Temple and Lehmann bounds for a sum of two powers in the p wave

In the continuum in three dimensions, H = −∇² + V(r) (ħ = 1, mass ½), with V(r) = r² − 4/√r. Bound the lowest level E with ℓ = 1, using N-term polynomials in r times r² e^(−1.75r) or in r² times r² e^(−0.6r²) as reduced radial functions. Errors are relative to the kinetic energy.

Bounds are rounded outwards (lower ones down, upper ones up), and Temple's parameter ρ is rounded down. Errors and the gap come from the printed numbers.

Temple's bound, E ≥ ⟨H⟩ − σ²/(ρ − ⟨H⟩) with σ² = ⟨H²⟩ − ⟨H⟩², follows from (H − E)(H − ρ) ≥ 0. It needs a ρ above ⟨H⟩ and no higher than the rest of this sector's spectrum. Interval arithmetic shows V + 2/r² ≥ 39.2883 + 0.04750164/sinh²(0.18r) − 43.1568 sech²(0.18r). That Pöschl–Teller potential, a constant plus α²s(s − 1)/sinh²(αr) − α²b(b + 1) sech²(αr) with α = 0.18, s = 1.81 and b = 36, adds −α²(b − s − 2n)² to that constant for n nodes. It therefore has its second level at 39.2883 − (0.18·32.19)² ≈ 5.716, so take ρ = 5.7. For reference, node counting gives 1.503524 < E < 1.503525, with a kinetic energy near 2.99. The tables give the N-term Ritz upper bound, that state's variance and Temple bound, and Lehmann's lower bound. Brackets give errors from the middle of the node count's interval.

For u = r² e^(−1.75r), Hu/u = 7/r − 4/√r − 3.0625 + r². ⟨1/r⟩ = 7/8 = 0.875, ⟨1/√r⟩ = 35√14 √π/256 ≈ 0.906707 and ⟨r²⟩ = 120/49 ≈ 2.44898, so ⟨H⟩ ≈ 1.88465. The square is 49/r² − 56/r^(3/2) − 26.875/r + 24.5/√r + 9.37890625 + 14r − 8r^(3/2) − 6.125r² + r⁴, so ⟨H²⟩ ≈ 50.0208 − 50.7756 − 23.5156 + 22.2143 + 9.3789 + 20.0000 − 14.6553 − 15.0000 + 11.1953 ≈ 8.863 and σ² ≈ 5.311. Temple subtracts 5.311/3.815 ≈ 1.392.
With u normalized and ru added, the matrices of 1, H and H² are S ≈ [[1, 1.42857], [1.42857, 2.44898]], H ≈ [[1.88465, 2.85989], [2.85989, 7.36766]] and G ≈ [[8.86283, 10.5655], [10.5655, 46.1295]]. From the unrounded entries, Ritz's equation is λ² − 9.33942λ + 13.9809 ≈ 0. Lehmann's bound, the best Temple bound in the span, is the root below ρ of det(G − ρH − λ(H − ρS)), here λ² − 23.1776λ + 14.7319 ≈ 0.
N | Ritz | its σ² | its Temple bound | Lehmann
1 | 1.89 (13%) | 5.31 | 0.49 (34%) | 0.49 (34%)
2 | 1.873 (12%) | 5.83 | 0.34 (39%) | 0.65 (29%)
3 | 1.600 (3.2%) | 1.44 | 1.24 (8.8%) | 1.38 (4.1%)
4 | 1.522 (0.62%) | 0.651 | 1.36 (4.8%) | 1.447 (1.9%)
6 | 1.5091 (0.19%) | 0.186 | 1.464 (1.3%) | 1.491 (0.42%)
8 | 1.50437 (0.028%) | 0.0597 | 1.490 (0.45%) | 1.4984 (0.17%)
At N = 8 (50 ms), the Ritz state's innermost 1% of probability carries 69% of σ², and its outermost 1% carries 14%.

For u = r² e^(−0.6r²), Hu/u = −4/√r + 6 − 0.44r². ⟨1/√r⟩ ≈ 0.8920521 and ⟨r²⟩ = 25/12 ≈ 2.083333, so ⟨H⟩ ≈ 1.515125. The square is 16/r − 48/√r + 36 + 3.52r^(3/2) − 5.28r² + 0.1936r⁴, so ⟨H²⟩ ≈ 13.18483 − 42.81850 + 36.00000 + 5.88754 − 11.00000 + 1.17639 ≈ 2.43026 and σ² ≈ 0.13466. Temple subtracts 0.13466/4.1849 ≈ 0.03218.
Adding r²u gives S ≈ [[1, 2.08333], [2.08333, 6.07639]], H ≈ [[1.51513, 3.136], [3.136, 16.6458]] and G ≈ [[2.43026, 4.86512], [4.86512, 69.709]]. From the unrounded entries, Ritz's equation is λ² − 7.36453λ + 8.86234 ≈ 0. Lehmann's is λ² − 9.58194λ + 12.0127 ≈ 0.
N | Ritz | its σ² | its Temple bound | Lehmann
1 | 1.5152 (0.39%) | 0.135 | 1.482 (0.72%) | 1.482 (0.72%)
2 | 1.5151 (0.39%) | 0.134 | 1.483 (0.69%) | 1.483 (0.69%)
3 | 1.5068 (0.11%) | 0.0624 | 1.491 (0.42%) | 1.4960 (0.25%)
4 | 1.5052 (0.056%) | 0.0421 | 1.4951 (0.28%) | 1.4967 (0.23%)
6 | 1.50407 (0.018%) | 0.0213 | 1.4989 (0.15%) | 1.4995 (0.13%)
8 | 1.50377 (0.0082%) | 0.0128 | 1.5007 (0.094%) | 1.5009 (0.088%)
At N = 8 (70 ms), the Ritz state's innermost 1% of probability carries 67% of σ², and its outermost 1% carries 6%. The node count's ρ = 5.8 would take Lehmann's bound to 1.50258 (0.032%).

With ρ = 5.7, the tables give at best 1.5009 ≤ E ≤ 1.50377, a gap of 0.096%.